Hydrogen in a lens-shaped cavity and an electric field

Hard paraboloids keep an electron to r + z < 3 and r − z < 4, with H = −½∇² − 1/r + z, in atomic units. Enclose E, the lowest level with L_z = 1, in the 3D continuum.

Bounds are rounded outwards (lower ones down, upper ones up), as are the least and greatest ratios before they are added. Gaps come from the printed numbers.

The cavity runs from z = −2 to 1.5, so the free atom gives E ≥ −0.125 − 2.

With ξ = r + z, η = r − z and ψ = (x + iy) f(ξ)g(η), r(H − ε)ψ/ψ = α(ξ) + β(η) − 1, where
  αf = −ξf″ − 2f′ + (0.25ξ² − ½εξ)f,
  βg = −ηg″ − 2g′ + (−0.25η² − ½εη)g.
For positive f and g that vanish at the wall, min α + min β ≥ 1 proves E ≥ ε, and max α + max β ≤ 1 proves E ≤ ε, since (H − ε)ψ/ψ then has one sign (Barta). Put ξ = 3t in f and η = 4t in g, with derivatives in t from now on. When a quotient's numerator and denominator are expanded in t^j(1 − t)^(n − j), it is a weighted mean of the ratios of their coefficients.

At ε = 0.4:
  3αf = −t f″ − 2f′ − (1.8t − 6.75t²)f, and a finite α needs f″(1) = −2f′(1),
  f = (1 − t)(7 − 9t + 5t² − t³) = 7 − 16t + 14t² − 6t³ + t⁴,
  α = (32 − 64.6t + 83.45t² − 69.75t³ + 35.55t⁴ − 6.75t⁵)/[3(7 − 9t + 5t² − t³)],
  with ratios 32/21 ≈ 1.5238, 95.4/78 ≈ 1.2231, 145.05/117 ≈ 1.2397, 113/90 ≈ 1.2556, 48/36 ≈ 1.3333, 9.9/6 ≈ 1.6500.
  βg = −0.25t g″ − 0.5g′ − (0.8t + 4t²)g, and a finite β needs g″(1) = −2g′(1),
  g = (1 − t)(8 + 11t + 6t² − t³ − 12t⁴ − 2t⁵ + 4t⁶) = 8 + 3t − 5t² − 7t³ − 11t⁴ + 10t⁵ + 6t⁶ − 4t⁷,
  β = (−1.5 − 0.4t − 13.8t² + 33.2t³ − 16.2t⁴ − 42.4t⁵ + 49.6t⁶ + 4.8t⁷ − 16t⁸)/(8 + 11t + 6t² − t³ − 12t⁴ − 2t⁵ + 4t⁶),
  with ratios −1.5/8 ≈ −0.1875, −12.4/75 ≈ −0.1653, −58.6/307 ≈ −0.1909, −142/714 ≈ −0.1989, −176.2/1018 ≈ −0.1731, −149.2/893 ≈ −0.1671, −100.2/461 ≈ −0.2174, −19.6/126 ≈ −0.1556, −2.7/14 ≈ −0.1929.
Since 1.223 − 0.218 > 1, E ≥ 0.4.

At ε = 0.6:
  12αf = −4t f″ − 8f′ − (10.8t − 27t²)f,
  f = (1 − t)(31 − 30t + 5t² + 6t³ − 2t⁴) = 31 − 61t + 35t² + t³ − 8t⁴ + 2t⁵,
  α = (488 − 686.8t + 761t² − 624t³ + 70.2t⁴ + 183.6t⁵ − 54t⁶)/[12(31 − 30t + 5t² + 6t³ − 2t⁴)],
  with ratios 488/372 ≈ 1.312, 2241.2/1872 ≈ 1.197, 4647/3840 ≈ 1.210, 5312/4152 ≈ 1.279, 3216.2/2532 ≈ 1.270, 990/840 ≈ 1.179, 138/120 ≈ 1.150.
  βg = −0.25t g″ − 0.5g′ − (1.2t + 4t²)g,
  g = (1 − t)(3 + 5t + 3t² − 6t⁴ − t⁵ + 2t⁶) = 3 + 2t − 2t² − 3t³ − 6t⁴ + 5t⁵ + 3t⁶ − 2t⁷,
  β = (−1 − 1.6t − 7t² + 17.4t³ − 8.5t⁴ − 20.8t⁵ + 25.2t⁶ + 1.6t⁷ − 8t⁸)/(3 + 5t + 3t² − 6t⁴ − t⁵ + 2t⁶),
  with ratios −1/3 ≈ −0.333, −9.6/29 ≈ −0.331, −46.2/122 ≈ −0.379, −114.2/291 ≈ −0.392, −152.5/424 ≈ −0.360, −132.8/378 ≈ −0.351, −80.8/197 ≈ −0.410, −18.6/54 ≈ −0.344, −2.7/6 ≈ −0.450.
Since 1.32 − 0.33 < 1, E ≤ 0.6.

Polynomials fitted to flatten α and β do better, and are checked exactly. Numerical solutions guide the fits and each ε. The ranges are taken at ε ≈ E, and gaps are relative to the rise 0.635 above the free level. Degree 2 gave no enclosure.
degree | range of α | range of β | lower | upper | relative gap | seconds
3 | 0.13 | 1.5 | −0.4 | 1.2 | 2.5 | 0.2
4 | 0.13 | 0.42 | 0.33 | 0.78 | 0.71 | 0.1
6 | 0.0011 | 0.022 | 0.501 | 0.519 | 0.028 | 0.1
8 | 8.4e-5 | 0.0014 | 0.5099 | 0.5111 | 0.0019 | 0.2
11 | 1.1e-7 | 4.4e-6 | 0.5104826 | 0.5104860 | 5.4e-6 | 0.2
15 | 2.6e-12 | 2.2e-10 | 0.51048429871 | 0.51048429888 | 2.7e-10 | 0.3
α and β approach the separation constants 1.286 and −0.286 (uncertified).

Varying the coefficient of z:
coefficient of z | lower | upper
−1 | 1.07180 | 1.07181
0 | 0.91445 | 0.91446
1 | 0.51048 | 0.51049
2 | −0.10956 | −0.10955
E is concave in that coefficient, so at 1 the chords give −0.63 ≤ ⟨z⟩ ≤ −0.40.